Energy bounds for the spin-½ Heisenberg chain with bonds from the substitution A → AB, B → AAB

An infinite chain has spins Sₙ of length ½ (ħ = 1). A bond of type A adds −0.5 Sₙ·Sₙ₊₁ to H, and one of type B adds Sₙ·Sₙ₊₁. The letters are those of the infinite word that A → AB, B → AAB generates. Bound the ground-state energy per site, e.

Bounds are rounded outwards (lower ones down, upper ones up). Gaps come from the printed bounds.

The word begins ABAABABABAABABAABABAABAB. The letter counts transform by [[1, 2], [1, 1]], with leading eigenvalue 1 + √2, so A and B have frequencies 2 − √2 and −1 + √2. Counting longer words in the substituted ones gives theirs likewise. Share each term equally among the windows of three spins that hold it. H is the sum of the windows' operators, so e is at least the mean of their lowest levels.

bonds | frequency | operator | lowest level
AA | 3 − 2√2 | −0.25 S₁·S₂ − 0.25 S₂·S₃ | −0.125
AB | −1 + √2 | −0.25 S₁·S₂ + 0.5 S₂·S₃ | −(1 + 2√7)/16 ≈ −0.3932
BA | −1 + √2 | 0.5 S₁·S₂ − 0.25 S₂·S₃ | −(1 + 2√7)/16 ≈ −0.3932

So e ≥ −0.3472.

On four spins equal shares give −0.3465. Shares may depend on the word, if they still add up along the chain. These optimized and rounded ones do better:

bonds | frequency | operator | lowest level
AAB | 3 − 2√2 | −0.5 S₂·S₃ + 0.5 S₃·S₄ | −√3/4 ≈ −0.43301
ABA | −1 + √2 | 0 | 0
BAA | 3 − 2√2 | 0.5 S₁·S₂ − 0.5 S₂·S₃ | −√3/4 ≈ −0.43301
BAB | −4 + 3√2 | 0.5 S₁·S₂ − 0.5 S₂·S₃ + 0.5 S₃·S₄ | −(1 + 2√7)/8 ≈ −0.78644

So e ≥ −0.3395.

On five spins equal shares give −0.3402. These optimized and rounded ones do better:

bonds | frequency | operator | lowest level
AABA | 3 − 2√2 | −0.15 S₂·S₃ + 0.25 S₃·S₄ − 0.1 S₄·S₅ | −√3/8 ≈ −0.2165
ABAA | 3 − 2√2 | −0.1 S₁·S₂ + 0.25 S₂·S₃ − 0.15 S₃·S₄ | −√3/8 ≈ −0.2165
ABAB | −4 + 3√2 | −0.1 S₁·S₂ + 0.45 S₂·S₃ − 0.15 S₃·S₄ + 0.05 S₄·S₅ | −0.3865
BAAB | 3 − 2√2 | 0.25 S₁·S₂ − 0.25 S₂·S₃ − 0.25 S₃·S₄ + 0.25 S₄·S₅ | −(1 + √6)/8 ≈ −0.4312
BABA | −4 + 3√2 | 0.05 S₁·S₂ − 0.15 S₂·S₃ + 0.45 S₃·S₄ − 0.1 S₄·S₅ | −0.3865

So e ≥ −0.3359.

From above, cut the chain into blocks in symmetrized ground states, so that cut bonds average to zero. For example, open blocks have ground energies −0.125 for A, −0.750 for B, −0.908 for AAB, −0.866 for ABA and −1.521 for BAB. Optimized cuts give e ≤ −0.310 for blocks of up to 2 spins, −0.3193 for 4, −0.3228 for 6, −0.3247 for 8, −0.3256 for 10, −0.3264 for 12 and −0.3264 for 14. With up to six, the main blocks are BAAB (86% of the spins) and B (14%). After 8 substitutions A and B become blocks of 985 and 1393 spins that tile the chain with the frequencies of A and B. On them, matrix-product states of bond dimension 16 have energies of at most −323.03 and −457.09, so the mean energy over the mean length gives e ≤ −0.32804.

In the optimized lower bounds below, each window may pass to the next any operator on their common spins, which can beat the shares printed above. A gap is the distance to −0.32804, as a fraction of |e| ≈ 0.32804.

spins | words | equal shares | gap | optimized | gap | time
3 | 3 | −0.3472 | 5.8% | −0.3472 | 5.8% | 0.08 s
4 | 4 | −0.3465 | 5.6% | −0.3395 | 3.5% | 0.2 s
5 | 5 | −0.3402 | 3.7% | −0.3355 | 2.3% | 0.3 s
6 | 6 | −0.339 | 3.3% | −0.3291 | 0.32% | 0.4 s
7 | 7 | −0.3362 | 2.5% | −0.32881 | 0.23% | 0.7 s
8 | 8 | −0.3358 | 2.4% | −0.32868 | 0.20% | 3 s

Hence −0.32868 ≤ e ≤ −0.32804. The lower bound comes from the optimized windows of eight spins in this table, by a separate certificate that is not printed.